A spin glass with unequal bonds on the triangular lattice, repeating every 9 sites

The infinite triangular lattice consists of the integer points (x, y), with metric R² = x² + xy + y². Spins σ = ±1 have H = −Σ J σσ′, with bonds on the pairs at R² = 1. The couplings have periods (3,0) and (0,3). Counting x from 0 along each row, the rows y = 0 to 2 of a cell are abc, def, ghi. Two letters name a bond, which may cross into the next cell. Unless listed, J = 1.

Sample 1: J = −1 on ad, bd, be, bh, de, ef, fh; J = −2 on ab, ci, dg; J = 2 on ac, af, ag, cg, di, eg, eh; J = −3 on ah, ce, fi.
Sample 2: J = −1 on ag, be, ef, eg, fh, fi; J = −2 on bc, di, gh; J = 2 on cg, ci, dg; J = −3 on bd, ce; J = 3 on ab, bi, gi, hi.
Sample 3: J = −1 on ad, ah, de, fi, gh; J = −2 on bh; J = 2 on dg, ef, eh; J = −3 on ce; J = 3 on bc, bd, cf, ci, df, di, hi.
Sample 4: J = −1 on ab, ad, af, ag, bh, eh, fh, gi; J = −2 on cf, df; J = 2 on bd; J = −3 on de; J = 3 on be, ce, cg, di, ef, gh.

Bound each sample's ground-state energy per cell, E₀, over all configurations of the infinite lattice.

Per cell, E = −S + 2W, where S is the sum of the strengths |J|, and W is that sum over the broken (positive) terms. A loop with a negative product of J is frustrated: it must break a bond. If such loops are weighted so that those through each term add to at most its strength, their total weight is at most W. Those tried here repeat no letter, and loops must close in the infinite lattice.

Sample 1 has S = 43. Its shortest candidates have 3 terms (abd, abh, adf, agh, bci, bde, bhi, cgi, dfi, dgi), and the best weights give W ≥ 6. Breaking bc, bd, bh, df, gh, gi in every cell would pay for these, but gives ageh no break. Allowing up to 4 terms (20 candidates) gives 7.
The certificate puts weight 1 on adf, agh, abh, bde, bci, cgi, ageh. So E₀ ≥ −43 + 2·7 = −29.
Setting σ = +1 only on b, c, d, f, and reversing all spins with each step of (3,0), breaks ah, bd, bi, df, gi, so W = 7 and E₀ = −29. The shortest loops proved 86% of W. A ground state can break terms with spare strength only at zero density, and here these are ab, ac, af, ce, cf, cg, dg, di, ef, eg, eh, fh, fi, hi.

Sample 2 has S = 45. Its shortest candidates have 3 terms (abd, acg, bce, bci, deg, dgi), and the best weights give W ≥ 6. Breaking ac, ad, bc, dg in every cell would pay for these, but gives afcg no break. Allowing up to 4 terms (20 candidates) gives 7.
The certificate puts weight 2 on bci, dgi; 1 on abd, acg, abdf. So E₀ ≥ −45 + 2·7 = −31.
Setting σ = +1 only on d, e, h, i, and reversing all spins with each step of (3,0) or (0,3), breaks ac, ad, af, bc, dg, so W = 7 and E₀ = −31. The shortest loops proved 86% of W. Strength is spare on ab, ah, bd, be, bh, bi, ce, cf, cg, de, ef, eg, eh, fh, fi, gh, gi, hi.

Sample 3 has S = 47. Its shortest candidates have 3 terms (abd, adf, bce, bde, bhi, cef, deg, dfi, egh, fhi), and the best weights give W ≥ 7. Breaking ad, be, bi, ef, eg, fi in every cell would pay for these, but gives bcih no break. Allowing up to 4 terms (22 candidates) gives 10.
The certificate puts weight 2 on cef, bcih; 1 on adf, bde, dfi, egh, abih, cehf. So E₀ ≥ −47 + 2·10 = −27.
Setting σ = +1 on the whole cell breaks ad, ah, bh, ce, de, fi, gh, so W = 10 and E₀ = −27. The shortest loops proved 70% of W. Strength is spare on ac, ag, bc, bd, cg, ci, df, dg, di, gi.

Sample 4 has S = 44. Its shortest candidates have 3 terms (acg, adf, agh, bde, bhi, cef, cgi, deg, dfi, dgi, egh, fhi), and the best weights give W ≥ 10. Breaking ad, ag, bd, bh, cf, eg, fi, gi in every cell would pay for these, but gives abih no break. Allowing up to 4 terms (26 candidates) gives 11.
The certificate puts weight 2 on bde, cef; 1 on agh, bhi, dgi, dfi, egh, abed, acef. So E₀ ≥ −44 + 2·11 = −22.
Setting σ = +1 only on d, g, h, i, and reversing all spins with each step of (0,3), breaks ab, af, ag, bd, bh, cf, eg, fi, gi, so W = 11 and E₀ = −22. The shortest loops proved 91% of W. Strength is spare on bc, cg, ci, df, di, fh, gh.

All this took 0.2 s.